A perturbation series with a proved remainder for a particle on the 3-sphere

A particle on the unit 3-sphere has H = −∇² + V with V = gP and P = −cos²θ (ħ²/2m = 1), where θ is the angle from a pole. E₀ is its lowest energy. Enclose E₀ for every g ≥ 0.

Bounds are rounded outwards (lower ones down, upper ones up). Percentage gaps come from the rounded numbers as printed.

The ground state has no node, so work among functions of θ alone. Here ∇²ψ = ψ″ + 2ψ′ cot θ, with weight sin²θ. Put c = cos θ ∈ [−1, 1].

For W = w(c) sin θ, E₀ lies between the extremes of the local energy of exp(−∫W), U = V + div W − W², where div W = 3cw − (1 − c²)dw/dc. Expand W = gW₁ + g²W₂, and make U constant order by order. At order k, div Wₖ must be a source's mean minus that source, where ⟨cⁿ⁺²⟩/⟨cⁿ⟩ = (n + 1)/(n + 4) and odd moments vanish.

Order 1. The source is P = −c², with mean −1/4. So div W₁ = c² − 1/4 and W₁ = (c/4) sin θ.

Order 2. The source is −W₁² = c⁴/16 − c²/16, with mean 1/128 − 1/64 = −1/128. So div W₂ = −c⁴/16 + c²/16 − 1/128 and W₂ = (c/128 − c³/96) sin θ.

What remains is U = −g/4 − g²/128 + g³A − g⁴W₂², with A = −2W₁W₂ = −c⁶/192 + 7c⁴/768 − c²/256. Now
  768A + 2/5 = −4c⁶ + 7c⁴ − 3c² + 2/5 = 4(c² − 1/4)²(1 − c²) + (c² − 3/8)² + 3/320 ≥ 0
  1/16 − 768A = 4c⁶ − 7c⁴ + 3c² + 1/16 = 4c²(c² − 7/8)² + (1/16)(1 − c²) ≥ 0
and as |cⁿ sin θ| ≤ √(nⁿ/(n + 1)ⁿ⁺¹), |W₂| ≤ (1/384)(3√3/4 + 3/2) ≤ √(1/18808). So
  −g/4 − g²/128 − g³/1920 − g⁴/18808 ≤ E₀ ≤ −g/4 − g²/128 + g³/12288

At three couplings, the last bounds on E₀ and their gap as a share of the second-order term are
g | lower | upper | numerical (uncertified) | size of that term | gap
1 | −0.25839 | −0.25773 | −0.25806 | 0.00781 | 8.5%
4 | −1.172 | −1.119 | −1.141 | 0.125 | 42%
16 | −11.7 | −5.6 | −6.7 | 2.00 | 305%